Barta's bound for the XXZ model on a 10-site fragment of the square lattice

For 10 spins 1/2, H = Σ (SᵢˣSⱼˣ + SᵢʸSⱼʸ + 0.5 SᵢᶻSⱼᶻ) over 12 bonds: 1–2, 1–4, 2–5, 3–4, 4–5, 4–7, 5–6, 5–8, 7–8, 7–9, 8–10, 9–10. Bound the lowest energy E with total Sᶻ = 0, and the step from E to the lowest energy with Sᶻ = 1.

Bounds are rounded outwards (lower ones down, upper ones up) unless marked “about”, and the stars' minima are rounded down. Errors and the step's range come from the printed bounds.

Rotating the sublattice {1,3,5,7,10} by π about z (Marshall) makes every exchange element −1/2, so E ≥ min Hψ/ψ for any ψ > 0 on the 252 configurations with 5 spins down. If a counts antiparallel bonds, ψ = 1 has Hψ/ψ = 1.5 − 0.75a. As a is at most 12 and averages 12×2×5×5/(10×9) = 20/3, −7.5 ≤ E ≤ −3.500.

Take ψ = tᵃ with t = 1.21. Exchanging an antiparallel bond's spins adds −½t^(the change in a) to the diagonal energy. The worst configuration at each a:
a | configurations | down spins of the worst | Hψ/ψ
12 | 2 | {2,4,6,8,9} | −1.5 − ½(2t⁻² + 4t⁻³ + 3t⁻⁴ + 2t⁻⁵ + t⁻⁶) ≥ −4.557
10 | 8 | {1,3,5,8,9} | −1 − ½(1 + 4t⁻¹ + 5t⁻²) ≥ −4.861
9 | 20 | {1,4,5,8,9} | −0.75 − ½(2t + 2 + 2t⁻¹ + 2t⁻² + t⁻³) ≥ −4.752
8 | 36 | {2,3,5,8,9} | −0.5 − ½(2t² + 2t + 1 + 2t⁻¹ + t⁻²) ≥ −4.843
7 | 64 | {2,4,5,7,9} | −0.25 − ½(2t² + 3t + 2) ≥ −4.530
6 | 72 | {1,4,6,7,9} | −½(t⁴ + 3t² + 2t) ≥ −4.478
5 | 32 | {3,4,5,7,8} | 0.25 − ½(t⁴ + 2t³ + t² + t) ≥ −3.931
4 | 14 | {1,3,4,7,9} | 0.5 − ½(t⁶ + t⁴ + 2t²) ≥ −3.606
3 | 4 | {1…5} | 0.75 − ½(t⁵ + t³ + t) ≥ −2.038
So E ≥ −4.861. Raising t worsens the row a = 8, and lowering it a = 10. Numerically, those values of a hold 20% and 17% of the true state's weight.

For comparison, a star of d bonds with Sᶻ = m has its lowest level at −Δ/4 − ½√((d+1)²/4 + (Δ² − 1)m²) if |m| ≤ (d − 1)/2, where Δ = 0.5 is the zz coupling. Its polarized states, at Δd/4, lie higher. H is the sum of the stars of 1, 2, 3 and 4 bonds around {1,3,5,7,10}, with the minima −0.125 − 2/4, −0.125 − ½√(1.5² − 0.75×0.5²), −0.125 − 4/4 and −0.125 − ½√(2.5² − 0.75×0.5²), so E ≥ −0.625 − 2×0.844 − 1.125 − 1.357 = −4.795.

The eigenvector certifies −4.18642 ≤ E ≤ −4.18641. Barta's and Rayleigh's bounds, each optimized, with parameters counted after symmetry and errors relative to that upper end:
  tᵃ (1 parameter): −4.849 (16%) and −4.017 (4.0%)
  a factor per bond (8 parameters): −4.472 (6.8%) and −4.105 (1.9%)
  + pairs at distance 2 (16 parameters): −4.312 (3.0%) and −4.1800 (0.15%)
  + all pairs (20 parameters): −4.296 (2.6%) and −4.1809 (0.13%)
Rayleigh's best t is about 1.299, and at its unrounded value Barta's bound is about −5.3.

With 4 spins down, such functions give [−4.065, −3.9576]. So by them alone the step lies between −4.065 + 4.1809 = 0.1159 and −3.9576 + 4.296 = 0.3384. That sector's eigenvector certifies [−3.96266, −3.96265], and the two eigenvectors narrow the difference to [0.22375, 0.22377].